Counting the bound states of a Hulthén potential with exponential terms

(a) A particle in three dimensions has H = −∇² + V with V = −4/(e^r − 1) − e^(−r) − e^(−2r) (ħ²/2m = 1). How many levels E₀ < E₁ < … lie below the continuum among s states? Also enclose the highest of them.
(b) As in (a), with V = −4/(e^r − 1) − e^(−r) − 4e^(−2r).
(c) As in (a), with V = −4/(e^r − 1) − e^(−r) − 6e^(−2r).

Bounds are rounded outwards (lower ones down, upper ones up). Gaps and percentages come from the rounded numbers as printed.

(a) All levels below are those among s states. On u = rψ, with u(0) = 0, H acts as −u″ + Vu. Put z = 1 − e^(−r) ∈ (0, 1), so that z′ = 1 − z and V = −4/z + 2 + 3z − z². The continuum starts at 0, which is also the min–max value of any level that doesn't exist.

The Hulthén potential V₀ = −9/z has levels eₙ = −(9 + (n + 1)²)²/(2n + 2)² while (n + 1)² < 9, and a continuum from −9. Since
  z(V − V₀ − 9) = 5 − 7z + 3z² − z³ = (1 − z)[(z − 1)² + 4] ≥ 0
min–max gives E₂ ≥ −9 + 9 = 0. So there are at most two levels among s states.

Take φ = z e^(−r/6) and the orthogonal χ = (z − 9/10)φ. Matrix elements are taken as (g, Hh) = ∫(g′h′ + Vgh). Averaging over the normalized φ², ⟨zⁿ⁺¹⟩/⟨zⁿ⟩ = 3(n + 3)/(3n + 10), so ⟨1/z²⟩ = 14/9, ⟨1/z⟩ = 7/6, ⟨z⟩ = 9/10, ⟨z²⟩ = 54/65, ⟨z³⟩ = 81/104 and ⟨z⁴⟩ = 729/988. Then
  (φ, Hφ) = ⟨1/z² − 19/(3z) + 121/36 + 3z − z²⟩ = 14/9 − 133/18 + 121/36 + 27/10 − 54/65 = −1411/2340
  (φ, Hχ) = ⟨−9/(10z²) + 77/(10z) − 461/40 + 329z/180 + 39z²/10 − z³⟩ = −7/5 + 539/60 − 461/40 + 329/200 + 81/25 − 81/104 = 1283/7800
  (χ, Hχ) = ⟨81/(100z²) − 873/(100z) + 8809/400 − 1379z/75 + 109z²/225 + 24z³/5 − z⁴⟩ = 63/50 − 2037/200 + 8809/400 − 4137/250 + 654/1625 + 243/65 − 729/988 = −23431/494000
  ‖χ‖² = ⟨81/100 − 9z/5 + z²⟩ = 81/100 − 81/50 + 54/65 = 27/1300
The Ritz values solve (E + 1411/2340)(E + 23431/10260) = 1646089/1263600, so E₀ ≤ −38503/26676 − √((28022/33345)² + 1646089/1263600) < −2.8607 and E₁ ≤ −38503/26676 + √((28022/33345)² + 1646089/1263600) < −0.0259. That is below 0, so the count among s states is exactly two.

The Hulthén potential V₀ = −5/z has levels eₙ = −(5 + (n + 1)²)²/(2n + 2)² while (n + 1)² < 5, and a continuum from −5. Since
  z(V − V₀ − 5) = 1 − 3z + 3z² − z³ = (1 − z)(1 − z)² ≥ 0
min–max gives E₁ ≥ −81/16 + 5 = −1/16.

So −0.0625 ≤ E₁ ≤ −0.0259, a gap of 135% of its binding energy. Numerically (uncertified) E₁ ≈ −0.02706. On the same scale the lower bound misses it by 131%, and the upper by 4.3%.

(b) Put z = 1 − e^(−r) ∈ (0, 1), so that z′ = 1 − z and V = −4/z − 1 + 9z − 4z².

The Hulthén potential V₀ = −9/z has levels eₙ = −(9 + (n + 1)²)²/(2n + 2)² while (n + 1)² < 9, and a continuum from −9. Since
  z(V − V₀ − 9) = 5 − 10z + 9z² − 4z³ = (1 − z)[4(z − 5/8)² + 55/16] ≥ 0
min–max gives E₂ ≥ −9 + 9 = 0. So there are at most two levels among s states.

Take φ = z e^(−r/4) and the orthogonal χ = (z − 6/7)φ. Averaging over the normalized φ², ⟨zⁿ⁺¹⟩/⟨zⁿ⟩ = 2(n + 3)/(2n + 7), so ⟨1/z²⟩ = 15/8, ⟨1/z⟩ = 5/4, ⟨z⟩ = 6/7, ⟨z²⟩ = 16/21, ⟨z³⟩ = 160/231 and ⟨z⁴⟩ = 640/1001. Then
  (φ, Hφ) = ⟨1/z² − 13/(2z) + 9/16 + 9z − 4z²⟩ = 15/8 − 65/8 + 9/16 + 54/7 − 64/21 = −49/48
  (φ, Hχ) = ⟨−6/(7z²) + 53/(7z) − 517/56 − 661z/112 + 87z²/7 − 4z³⟩ = −45/28 + 265/28 − 517/56 − 1983/392 + 464/49 − 640/231 = 35/132
  (χ, Hχ) = ⟨36/(49z²) − 402/(49z) + 3805/196 − 1861z/196 − 11215z²/784 + 111z³/7 − 4z⁴⟩ = 135/98 − 1005/98 + 3805/196 − 5583/686 − 11215/1029 + 5920/539 − 2560/1001 = −911/12012
  ‖χ‖² = ⟨36/49 − 12z/7 + z²⟩ = 36/49 − 72/49 + 16/21 = 4/147
The Ritz values solve (E + 49/48)(E + 6377/2288) = 60025/23232, so E₀ ≤ −13069/6864 − √((3031/3432)² + 60025/23232) < −3.7380 and E₁ ≤ −13069/6864 + √((3031/3432)² + 60025/23232) < −0.0699. That is below 0, so the count among s states is exactly two.

The Hulthén potential V₀ = −28/(5z) has levels eₙ = −(28/5 + (n + 1)²)²/(2n + 2)² while (n + 1)² < 28/5, and a continuum from −28/5. Since
  z(V − V₀ − 28/5) = 8/5 − 33z/5 + 9z² − 4z³ = (1 − z)[4(z − 5/8)² + 3/80] ≥ 0
min–max gives E₁ ≥ −144/25 + 28/5 = −4/25.

So −0.1600 ≤ E₁ ≤ −0.0699, a gap of 126% of its binding energy. Numerically (uncertified) E₁ ≈ −0.07159. On the same scale the lower bound misses it by 123%, and the upper by 2.4%.

(c) Put z = 1 − e^(−r) ∈ (0, 1), so that z′ = 1 − z and V = −4/z − 3 + 13z − 6z².

The Hulthén potential V₀ = −9/z has levels eₙ = −(9 + (n + 1)²)²/(2n + 2)² while (n + 1)² < 9, and a continuum from −9. Since
  z(V − V₀ − 9) = 5 − 12z + 13z² − 6z³ = (1 − z)[6(z − 7/12)² + 71/24] ≥ 0
min–max gives E₂ ≥ −9 + 9 = 0. So there are at most two levels among s states.

Take φ = z e^(−r/3) and the orthogonal χ = (z − 9/11)φ. Averaging over the normalized φ², ⟨zⁿ⁺¹⟩/⟨zⁿ⟩ = 3(n + 3)/(3n + 11), so ⟨1/z²⟩ = 20/9, ⟨1/z⟩ = 4/3, ⟨z⟩ = 9/11, ⟨z²⟩ = 54/77, ⟨z³⟩ = 810/1309 and ⟨z⁴⟩ = 729/1309. Then
  (φ, Hφ) = ⟨1/z² − 20/(3z) − 11/9 + 13z − 6z²⟩ = 20/9 − 80/9 − 11/9 + 117/11 − 324/77 = −92/63
  (φ, Hχ) = ⟨−9/(11z²) + 82/(11z) − 8 − 1042z/99 + 197z²/11 − 6z³⟩ = −20/11 + 328/33 − 8 − 1042/121 + 10638/847 − 4860/1309 = 200/561
  (χ, Hχ) = ⟨81/(121z²) − 936/(121z) + 197/11 − 1747z/363 − 24878z²/1089 + 251z³/11 − 6z⁴⟩ = 180/121 − 1248/121 + 197/11 − 5241/1331 − 21324/1331 + 203310/14399 − 4374/1309 = −128/1309
  ‖χ‖² = ⟨81/121 − 18z/11 + z²⟩ = 81/121 − 162/121 + 54/77 = 27/847
The Ritz values solve (E + 92/63)(E + 1408/459) = 280000/70227, so E₀ ≤ −7274/3213 − √((2582/3213)² + 280000/70227) < −4.4163 and E₁ ≤ −7274/3213 + √((2582/3213)² + 280000/70227) < −0.1115. That is below 0, so the count among s states is exactly two.

The Hulthén potential V₀ = −49/(8z) has levels eₙ = −(49/8 + (n + 1)²)²/(2n + 2)² while (n + 1)² < 49/8, and a continuum from −49/8. Since
  z(V − V₀ − 49/8) = 17/8 − 73z/8 + 13z² − 6z³ = (1 − z)[6(z − 7/12)² + 1/12] ≥ 0
min–max gives E₁ ≥ −6561/1024 + 49/8 = −289/1024.

So −0.2823 ≤ E₁ ≤ −0.1115, a gap of 149% of its binding energy. Numerically (uncertified) E₁ ≈ −0.11457. On the same scale the lower bound misses it by 146%, and the upper by 2.7%.